Quantum Max Cut on a graph with 7 vertices and 13 edges

On 7 qubits, hᵢⱼ = (1 − SWAPᵢⱼ)/2 projects on a singlet. Bound the top eigenvalue λ of Σ hᵢⱼ over the 13 edges 1–2, 1–3, 1–7, 2–3, 2–4, 3–4, 3–5, 4–5, 4–6, 4–7, 5–6, 5–7, 6–7.

Bounds are rounded outwards (lower ones down, upper ones up). Percentages come from the printed bounds, and the share of λ that the matching achieves is rounded down.

Any state's score bounds λ from below. A maximum cut, {1,4,5} | {2,3,6,7}, misses 2–3, 4–5, 6–7, and scores 10/2 as a product state. Singlets on the matching 1–7, 3–5, 4–6 leave 1/4 on the other edges, and score 3 + 10/4 = 5.5.

From above, a star of d edges has Σh ≤ (d+1)/2, so the positive parts of 2⟨h⟩ − 1 form a fractional matching. Its dual, yᵢ + yⱼ ≥ 1 with y = 1/2 on every vertex, gives λ ≤ (13 + 3.5)/2 = 8.25.

Squares of Hermitian operators are nonnegative, and expand by h² = h and {hᵢⱼ, hᵢₖ} = (hᵢⱼ + hᵢₖ − hⱼₖ)/2.
  (7 − 3h₁₂ − 4(h₁₃ + h₁₇))² = 49 − 21h₁₂ − 26(h₁₃ + h₁₇) − 6(h₂₃ + h₂₇) − 8h₃₇, weight 9
  (6 − 3h₁₂ − 2h₂₃ − 4h₂₄)² = 36 − 18h₁₂ − 13h₂₃ − 22h₂₄ − 3h₁₃ − 6h₁₄ − 4h₃₄, weight 3
  (2 − (h₃₅ + h₄₅ + h₅₆ + h₅₇))² = 4 − 1.5(h₃₅ + h₄₅ + h₅₆ + h₅₇) − 0.5(h₃₄ + h₃₆ + h₃₇ + h₄₆ + h₄₇ + h₆₇), weight 162
  (3 − 2(h₂₃ + h₂₄ + h₃₄))² = 9 − 6(h₂₃ + h₂₄ + h₃₄), weight 25
  (3 − 2(h₄₆ + h₄₇ + h₆₇))² = 9 − 6(h₄₆ + h₄₇ + h₆₇), weight 27
The weighted sum is ≥ 0, with constant 9×49 + 3×36 + 162×4 + 25×9 + 27×9 = 1665. Dropping non-edges, each coefficient of −h should reach 243:
  1–2: 9×21 + 3×18 = 243
  1–3: 9×26 + 3×3 = 243
  1–7: 9×26 = 234, short by 9
  2–3: 9×6 + 3×13 + 25×6 = 243
  2–4: 3×22 + 25×6 = 216, short by 27
  3–4: 3×4 + 162×0.5 + 25×6 = 243
  3–5: 162×1.5 = 243
  4–5: 162×1.5 = 243
  4–6: 162×0.5 + 27×6 = 243
  4–7: 162×0.5 + 27×6 = 243
  5–6: 162×1.5 = 243
  5–7: 162×1.5 = 243
  6–7: 162×0.5 + 27×6 = 243
Since h ≤ 1, λ ≤ (1665 + 36)/243 = 7.

Diagonalization certifies 6.51778 ≤ λ ≤ 6.51779. Measured from the lower end, the stars are 27% off and these squares 7.4%. At level k of a hierarchy, a semidefinite program finds the best sum of squares of degree-k polynomials in Paulis or swaps:
  Pauli level 1 (21 moments): λ ≤ 8.5001, 30% off
  swap level 1 (126 moments): λ ≤ 6.6220, 1.6% off
  Pauli level 2 (126 moments): λ ≤ 6.5539, 0.55% off
  swap level 2 (231 moments, 1 s): λ ≤ 6.51779, <0.001% off

Uncertified ⟨h⟩ at swap level 1 (in brackets, the top eigenstate): 0.57 (0.62) on 1–2, 0.55 (0.58) on 1–3, 0.75 (0.72) on 1–7, 0.27 (0.11) on 2–3, 0.73 (0.72) on 2–4, 0.41 (0.49) on 3–4, 0.77 (0.74) on 3–5, 0.16 (0.10) on 4–5, 0.50 (0.56) on 4–6, 0.55 (0.57) on 4–7, 0.57 (0.62) on 5–6, 0.50 (0.58) on 5–7, 0.30 (0.09) on 6–7. The relaxation puts 7.645 on the 21 pairs within {1…7}, where a total spin ≥ 1/2 allows (7 − 1)(7 + 3)/8 = 7.5. That constraint alone gives 6.5670, closing 53% of the gap.

Total spin 7/2 scores 0. For each lower total spin S, the top eigenvalue, and its bound from swap level 1 with ⟨hS²⟩ = S(S+1)⟨h⟩ imposed:
  S = 5/2, irrep [6,1], dimension 7 − 1 = 6: x/2 ≈ 3.196, where x³ − 13x² + 51x − 56 = 0; bound 3.196
  S = 3/2, irrep [5,2], dimension 21 − 7 = 14: 5.315; bound 5.362
  S = 1/2, irrep [4,3], dimension 35 − 21 = 14: 6.518; bound 6.563
Only S = 1/2 has a bound reaching λ.

By the printed squares alone, the matching achieves 5.5/7 ≥ 78.5% of λ.